The saturation field of the spin-½ XXZ two-leg ladder

Each cell n ∈ ℤ has spins aₙ and bₙ of length ½ (ħ = 1), and

H = H₀ − h Sᶻ_total, with H₀ = Σₙ [−(aˣₙaˣₙ₊₁ + aʸₙaʸₙ₊₁) − (bˣₙbˣₙ₊₁ + bʸₙbʸₙ₊₁) − 2 (aᶻₙaᶻₙ₊₁ + bᶻₙbᶻₙ₊₁) + 2 (aˣₙbˣₙ + aʸₙbʸₙ) + 4 aᶻₙbᶻₙ].

Bracket h_sat, the least h at which the polarized state is a ground state.

Bounds and percentage ranges are rounded outwards (lower ends down, upper ends up). Excesses come from the printed numbers.

The polarized state has ⟨H₀⟩ = −2 × 2 × 1/4 + 4 × 1/4 = 0 per cell. A magnon (one spin lowered by a step) of momentum k costs an eigenvalue of h + T, where the Hermitian matrix T has

T_aa = −cos k, T_bb = −cos k, T_ab = 1.

With u = cos k, det(h + T) = (h − u + 1)(h − u − 1). This is h(h − 2) at k = 0 and h(h + 2) at k = π. Over all k, the largest root in h occurs at k = 0. Below it a magnon lowers the energy, so h_sat ≥ h₁ = 2, where det(h + T) = (u − 3)(u − 1).

For each spin let ν = ½ − Sᶻ and β = S⁺. Then, summing the quadratic form over sites, H = const + β†(h + T)β + V, with

V = Σₙ [−2 [ν(aₙ)ν(aₙ₊₁) + ν(bₙ)ν(bₙ₊₁)] + 4 ν(aₙ)ν(bₙ)].

At h = 2, with |A|² = A†A, β†(h + T)β = Σₙ [(1/2) |a⁺ₙ − a⁺ₙ₊₁|² + (1/2) |b⁺ₙ − b⁺ₙ₊₁|² + |a⁺ₙ + b⁺ₙ|²]. Magnons attract through ν(aₙ)ν(aₙ₊₁) and ν(bₙ)ν(bₙ₊₁), so h₁ might not suffice.

N magnons that change H₀ by E prove h_sat ≥ −E/N. Each row below limits the span from the first magnon to the last, in sites ordered a₁, b₁, a₂, …, which cramps the larger N.

N | greatest span | states | momentum | mean span | h_sat ≥ | above h₁?
2 | 48 | 96 | 0 | 5.0 | 2.0315 | yes
3 | 24 | 552 | 0 | 6.6 | 2.0681 | yes
4 | 16 | 1120 | 0 | 7.8 | 2.1005 | yes
5 | 12 | 990 | 0 | 8.6 | 2.1107 | yes
6 | 12 | 1584 | 0 | 10.1 | 2.1084 | yes

The five magnons favour a₁a₂a₃a₄a₅ (11%), b₁b₂b₃b₄b₅ (11%) and b₁a₂a₃a₄a₅ (3.6%), with the rest spread over other configurations. A matrix-product state of bond dimension 16 has ⟨H₀⟩ ≤ −2.29786 and ⟨Sᶻ⟩ ≥ −0.00001 per cell, which gives h_sat ≥ (0 + 2.29786)/(1 + 0.00001) ≥ 2.2978.

From above, H is the sum of the translates of

K = −(aˣ₁aˣ₂ + aʸ₁aʸ₂) − (bˣ₁bˣ₂ + bʸ₁bʸ₂) − 2 (aᶻ₁aᶻ₂ + bᶻ₁bᶻ₂) + aˣ₁bˣ₁ + aʸ₁bʸ₁ + aˣ₂bˣ₂ + aʸ₂bʸ₂ + 2 (aᶻ₁bᶻ₁ + aᶻ₂bᶻ₂) − h[(1/2) (aᶻ₁ + aᶻ₂ + bᶻ₁ + bᶻ₂)],

whose polarized state lies below all its states with 1, 2, 3 and 4 magnons beyond h ≈ 2.000, 2.4495, 0.667 and 0.000, so h_sat ≤ 2.450. Longer runs of sites, and added terms that cancel between translates, give these upper bounds:

best cluster tried of each length | equal shares | best terms added | excess over 2.2978 | time
a₁…b₂ | 2.450 | 2.450 | 6.6% | 0.04 s
a₁…a₃ | 2.858 | 2.359 | 2.7% | 0.06 s
a₁…b₃ | 2.388 | 2.359 | 2.7% | 0.08 s
a₁…a₄ | 2.713 | 2.330 | 1.4% | 0.1 s
a₁…b₄ | 2.364 | 2.330 | 1.4% | 0.3 s
a₁…a₅ | 2.631 | 2.318 | 0.88% | 2 s

So 2.2978 ≤ h_sat ≤ 2.318, which exceeds h₁ by 14.8 to 15.9%. The lower bound comes from the matrix-product state, and the upper from the row a₁…a₅, by separate certificates that are not printed.

With coupling g on aᶻₙbᶻₙ, and 2, 3 and 4 magnons kept within spans of only 32, 16 and 10 sites, which can understate or hide their binding:

g | h₁ | reached at | from 2 to 4 magnons | best upper bound on a₁…b₄
1 | 0.5 | k = 0 | 0.5924 (N = 4) | 0.8470
2 | 1 | k = 0 | 1.0827 (N = 4) | 1.3389
6 | 3 | k = 0 | 3.0656 (N = 4) | 3.3247
8 | 4 | k = 0 | 4.0617 (N = 4) | 4.3215
12 | 6 | k = 0 | 6.0570 (N = 4) | 6.3176